H₅⁴⁺ as an irregular cluster: a lower bound from the local energy of a combination of Slater functions

An electron moves around these fixed nuclei, with positions (x, y, z) in bohr:
  1: charge 1 at (−0.8, 1.7, −0.6)
  2: charge 1 at (−0.5, −3, 0.9)
  3: charge 1 at (−3.8, 0.4, −0.3)
  4: charge 1 at (2.9, −1, −1.3)
  5: charge 1 at (2.2, 1.9, 1.3)
E is the ground-state energy. In atomic units, without the constant repulsion between the nuclei, H = −∇²/2 + V, where V is the sum over the nuclei of −(charge)/(distance from the nucleus). Write Δ for ∇².
A variational calculation with many Gaussians gives E ≈ −1.5544 (computed). The task is to prove a lower bound without a basis set.

Terms that are alike share a coefficient, and are written as sums:
  Σ is over all the nuclei
  Σ_B is over nucleus 2
  Σ_C is over nucleus 3
  Σ_F is over nucleus 5
  Σ_L is over the pair (1, 5), 3.6 apart
  Σ_M is over the pair (4, 5), 4.0 apart
  Σ_O is over the pair (1, 4), 4.6 apart
  Σ_T is over the triple (1, 4, 5)
Inside a sum, a, b and d are the electron's distances from the first, second and third nucleus. So |∇a| = 1 and Δa = 2/a, and c = ∇a·∇b is the cosine of the angle between the directions to the two nuclei. Also r² = x² + y² + z².

For a positive function P, which may have cusps but no kink across a surface, the local energy of φ = P is
  W = Hφ/φ = V − ΔP/(2P).
For any state ψ, integration by parts gives ⟨ψ|H − W|ψ⟩ = ∫|∇ψ − ψ∇φ/φ|²/2 ≥ 0, so E ≥ inf W (Barta's inequality). If P is a linear combination of fixed functions, W ≥ a given bound is one linear constraint on the coefficients for each point, so the best bound comes from linear programs, and needs no integrals. Only a few constraints are active. Adding a multiple of f to P changes W at the rate ((V − W)f − Δf/2)/P. The sum of these rates, weighted by the active constraints' Lagrange multipliers, is the rate at which the best bound starts to change, so it gives the coefficient's sign. The exception is an f that outgrows P far away, as a negative coefficient would then make P negative. Limits are for ε → 0⁺. Where W diverges, the constraint is that its leading coefficient is not negative, and the rates are those of that coefficient. The rates use the printed coefficients. Multipliers and optimized values are only computed. The multipliers add up to 1, apart from those where W diverges, and negligible ones are left out. “Proved” means that P > 0 and W ≥ the bound were verified for all configurations by interval arithmetic on boxes, with 1/r as a coordinate far away, and with each pole bounded through its coefficient. Proved bounds are rounded down, and the gaps and their percentages come from the bounds and E as printed.

Far away, W tends to −k²/2 if P falls off as exp(−kr), so the bound can only approach E if k ≤ √(−2E) ≈ 1.76. Start with equal orbitals on all the nuclei, P = Σ(exp(−1.5a)). At a nucleus, W has a pole with coefficient 1.5/P minus the charge. For one nucleus of each kind:
  nucleus 1: P ≈ 1.014, coefficient 0.479
  nucleus 2: P ≈ 1.003, coefficient 0.496
  nucleus 3: P ≈ 1.008, coefficient 0.488
  nucleus 4: P ≈ 1.005, coefficient 0.493
  nucleus 5: P ≈ 1.008, coefficient 0.488
No pole is negative, and E ≥ −2.23 is proved, which leaves a gap of 0.68 to the computed E. W is lowest at (0.7, −0.2, 0.1), 2.5 from nucleus 1, which is constraint (1).

Each new term comes from a scan of simple ones, with exponents and constants sized from the variational calculation. Every candidate in turn is added, with all the coefficients roughly optimized, and is set aside if that fails or makes them very large. One of the rest is picked by how close its bound comes to the computed E, with a penalty for a long formula. The other candidates shown are sampled afterwards, favouring those that gain, but leaving out any that beat it or nearly tie. Pairs of the candidates shown are tried too, though some may be skipped. A pair is kept only if it looks clearly better than those tried that include the term picked and have no tiny coefficient. These tries are reported only when they are adopted.

Round 1. About 220 candidates are tried for a term βf, including these:
  f = Σ_F(exp(−1.5a)/(5 + a)), Δf = Σ_F((−3/(a(5 + a)) + 2.25/(5 + a) − 2/(a(5 + a)²) + 3/(5 + a)² + 2/(5 + a)³) exp(−1.5a)).
  f = Σ_F(a exp(−1.5a)), Δf = Σ_F((2/a − 6 + 2.25a) exp(−1.5a)). It outgrows P far away, so β ≥ 0.
  f = Σ_L(exp(−1.2a − 0.3b)), Δf = Σ_L((−2.4/a − 0.6/b + 0.09(17 + 8c)) exp(−1.2a − 0.3b)).
  f = Σ_O((a + b)² exp(−0.75a − 0.75b)), Δf = Σ_O((4(a + b)/a − 1.5(a + b)²/a + 4(a + b)/b − 1.5(a + b)²/b + 4(1 + c) − 6(1 + c)(a + b) + 1.125(1 + c)(a + b)²) exp(−0.75a − 0.75b)). It outgrows P far away, so β ≥ 0.
  f = Σ_B(a exp(−1.5a)), Δf = Σ_B((2/a − 6 + 2.25a) exp(−1.5a)). It outgrows P far away, so β ≥ 0.
With all the coefficients optimized again:
  f | rate at (1) | best β | bound
  Σ_F(exp(−1.5a)/(5 + a)) | −0.0051 | −3.5 | −2.21
  Σ_F(a exp(−1.5a)) | 0.24 | 0.49 | −2.18
  Σ_L(exp(−1.2a − 0.3b)) | 0.11 | 10 | −2.12
  Σ_O((a + b)² exp(−0.75a − 0.75b)) | 7.0 | 0.99 | −1.92
  Σ_B(a exp(−1.5a)) | 0.13 | 0.50 | −2.21
Keep Σ_O((a + b)² exp(−0.75a − 0.75b)), so that P = Σ(exp(−1.5a)) + β Σ_O((a + b)² exp(−0.75a − 0.75b)).
With β = 1, E ≥ −1.93 is proved, which leaves a gap of 0.38.
At the optimum, the active constraints are:
  (1) (−2.55, 0.82, −0.28), 1.3 from nucleus 3: multiplier 0.98
  (2) (−0.6, 1.5, −0.6), 0.28 from nucleus 1: multiplier 0.02

Round 2. About 220 candidates are tried for a term γf, including these:
  f = Σ_M(exp(−1.5a − 0.75b)), Δf = Σ_M((−3/a − 1.5/b + 2.8125 + 2.25c) exp(−1.5a − 0.75b)).
  f = Σ_T(exp(−0.5a − 0.5b − 0.5d)).
  f = Σ_M((a − b) exp(−1.5a)), Δf = Σ_M((2/a − 2/b − 6 + 3b/a + 2.25a − 2.25b + 3c) exp(−1.5a)).
  f = Σ_C(a² exp(−1.5a)), Δf = Σ_C((6 − 9a + 2.25a²) exp(−1.5a)).
With all the coefficients optimized again:
  f | rates at (1), (2) | weighted sum | best γ | bound
  Σ_M(exp(−1.5a − 0.75b)) | −0.000017, −0.00034 | −0.000023 | no gain (meaning under about 1% of what is left to gain)
  Σ_T(exp(−0.5a − 0.5b − 0.5d)) | −0.0019, −0.010 | −0.0021 | −2.0 | −1.91
  Σ_M((a − b) exp(−1.5a)) | −0.000074, −0.0027 | −0.00013 | no gain
  Σ_C(a² exp(−1.5a)) | 0.41, −0.14 | 0.40 | 0.26 | −1.82
Keep Σ_C(a² exp(−1.5a)), so that P = Σ(exp(−1.5a)) + β Σ_O((a + b)² exp(−0.75a − 0.75b)) + γ Σ_C(a² exp(−1.5a)).
With γ = 0.3 and β = 0.6, E ≥ −1.83 is proved, which leaves a gap of 0.28.

Round 3. So far k = 1.5. Try other values in P = Σ(exp(−ka)) + β Σ_O((a + b)² exp(−0.5ka − 0.5kb)) + γ Σ_C(a² exp(−ka)), optimizing the coefficients for each:
  k = 1.2: −1.798
  k = 1.4: −1.800
  k = 1.5: −1.824
  k = 1.6: −1.854
  k = 1.7: −1.907
Keep k = 1.2, so that P = Σ(exp(−1.2a)) + β Σ_O((a + b)² exp(−0.6a − 0.6b)) + γ Σ_C(a² exp(−1.2a)).
With γ = 0 and β = 0.13, E ≥ −1.8 is proved, which leaves a gap of 0.25.

So far, P = Σ(exp(−1.2a)) + 0.13 Σ_O((a + b)² exp(−0.6a − 0.6b))
gives E ≥ −1.8. The gap is 16% of the binding energy, −E.

The search went further. Those steps are left out, as each gained little or was not proved, but they did lead to a better bound. The best one proved is E ≥ −1.77, which leaves a gap of 0.22, and comes from
  P = Σ(exp(−1.2a)) + 0.09 Σ_O((a + b)² exp(−0.6a − 0.6b)) + 0.17 Σ_C(a² exp(−1.2a)) + 0.9 Σ_L(exp(−0.96a − 0.24b)).